The third electron miniband of a GaAs/AlGaAs superlattice with eight layers in 31.5 nm

At zero in-plane momentum, an electron's envelope u(z) has H = −(d/dz) p (d/dz) + V, with p = (38.1/m) meV nm² for a relative mass m. These model layers repeat without end:

layer | material | d (nm) | V (meV) | m
1 | Al0.4Ga0.6As | 2.5 | 330 | 0.1
2 | GaAs | 5 | 0 | 0.067
3 | Al0.4Ga0.6As | 1.5 | 330 | 0.1
4 | GaAs | 8 | 0 | 0.067
5 | Al0.4Ga0.6As | 1.5 | 330 | 0.1
6 | GaAs | 6 | 0 | 0.067
7 | Al0.4Ga0.6As | 2 | 330 | 0.1
8 | GaAs | 5 | 0 | 0.067

Enclose miniband 3 for all Bloch vectors, in meV.

All bounds are rounded outwards (lower ones down, upper ones up). Widths, gaps and percentages come from the printed bounds.

A free (Neumann) cut lets u jump, so it can only lower the levels. A hard (Dirichlet) one forces u = 0, and can only raise them. Neither leaves any dependence on the Bloch vector. Cutting all eight interfaces leaves boxes with levels V + p(jπ/d)², from j = 0 if free and j = 1 if hard. Here p ≈ 381.0, 568.66, 381.0, 568.66, 381.0, 568.66, 381.0, 568.66 and pπ²/d² ≈ 601.7, 224.5, 1671, 87.69, 1671, 155.9, 940.1, 224.5. Rounded outwards, the free levels start 0, 0, 0, 0 and the hard ones 88, 156, 225, 225.

Cutting through the middles of layers 1, 3, 5 and 7 leaves four wells.

between layers | lowest free levels ≥ | lowest hard levels ≤
1 and 3 | 63.4, 268.4 | 106.9
3 and 5 | 32.7, 141.8 | 57.1, 230.2
5 and 7 | 49.5, 213.0 | 85.4, 347.5
7 and 1 | 67.8 | 101.3, 415.4

Sorted, these put miniband 3 in [63.4, 101.3] and miniband 4 above 67.8, which doesn't separate them.

Each level is certified by a count. A layer's solution with end values u and w gives ⟨H − E⟩ = a(u² + w²) − 2buw, where q = √(|E − V|/p), a = pq cot qd and b = pq/sin qd (hyperbolic if E < V). Adding these forms gives an exact Schur complement, a cyclic matrix in which neighbouring interfaces couple by −b (the last by +b if u is antiperiodic). So the levels below E number Σ ⌊qd/π⌋, over layers with E > V, plus that matrix's negative pivots (Wittrick–Williams).

By Floquet theory the bottom of miniband 3 is the third periodic level. At E = 77.1, with p and q unrounded in the later columns:

layer | E − V | q | qd | a | b
1 | −252.9 | 0.8147 | 2.037 | 321.157 | 82.384
2 | 77.1 | 0.3682 | 1.841 | −58.013 | 217.276
3 | −252.9 | 0.8147 | 1.222 | 369.418 | 200.287
4 | 77.1 | 0.3682 | 2.946 | −1055.319 | 1075.891
5 | −252.9 | 0.8147 | 1.222 | 369.418 | 200.287
6 | 77.1 | 0.3682 | 2.209 | −155.410 | 260.760
7 | −252.9 | 0.8147 | 1.629 | 335.223 | 126.568
8 | 77.1 | 0.3682 | 1.841 | −58.013 | 217.276

From the interface before layer 1, the diagonal is 263.144, 263.144, 311.405, −685.901, −685.901, 214.008, 179.813, 277.210 and the corner entry −217.276. These rounded entries have pivots 263, 237, 113, −1042, 424, 120, −389, 0.61, of the same signs as the exact ones, so the count is 0 + 2 = 2 and the bottom is above 77.1.

The top of miniband 3 is the third antiperiodic level. At E = 81.4:

layer | E − V | q | qd | a | b
1 | −248.6 | 0.8078 | 2.019 | 318.80 | 83.16
2 | 81.4 | 0.3783 | 1.892 | −71.52 | 226.72
3 | −248.6 | 0.8078 | 1.212 | 367.62 | 201.06
4 | 81.4 | 0.3783 | 3.027 | −1865.24 | 1877.60
5 | −248.6 | 0.8078 | 1.212 | 367.62 | 201.06
6 | 81.4 | 0.3783 | 2.270 | −180.95 | 281.12
7 | −248.6 | 0.8078 | 1.616 | 333.08 | 127.39
8 | 81.4 | 0.3783 | 1.892 | −71.52 | 226.72

From the interface before layer 1, the diagonal is 247.28, 247.28, 296.10, −1497.62, −1497.62, 186.67, 152.13, 261.56 and the corner entry 226.72. These rounded entries have pivots 247, 219, 61.7, −2153, 140, −102, 929, −8.6, of the same signs as the exact ones, so the count is 0 + 3 = 3 and the top is below 81.4.

Bisecting on the same count gives the levels for each choice of cut:

cut at | bottom ≥ | top ≤ | excess over the last row's width | time
every interface | 0 | 225 | 5257% | –
every barrier | 63.4 | 101.3 | 802% | 0.4 s
middle of layer 1 only | 76.8 | 89.2 | 195% | 0.1 s on average
middle of layer 2 only | 75.8 | 86.0 | 143% | –
middle of layer 3 only | 67.7 | 83.5 | 276% | –
middle of layer 4 only | 66.8 | 89.2 | 433% | –
middle of layer 5 only | 77.11 | 81.84 | 13% | –
middle of layer 6 only | 66.9 | 88.9 | 424% | –
middle of layer 7 only | 70.9 | 81.4 | 150% | –
middle of layer 8 only | 74.67 | 83.77 | 117% | –
no cut | 77.11 | 81.31 | – | 70 ms

The free cut in layer 3 loses about 9.4 at the bottom. Adding γu² just after it and subtracting γu² just before it changes nothing in the uncut crystal, but makes the bound 74.87 at γ = −150, 77.11 at γ = −290 and 69.28 at γ = −590 meV nm. These γ are chosen from the uncut crystal's edge state, as about half, once and twice its p(du/dz)/u ≈ −293 there.

With no cut, the bottom is also at most 77.12 and the top at least 81.30, so the width lies in [4.18, 4.20]. Miniband 2 ends in [64.11, 64.12], so the gap below lies in [12.99, 13.01]. Miniband 4 starts in [89.63, 89.64], so the gap above lies in [8.32, 8.34].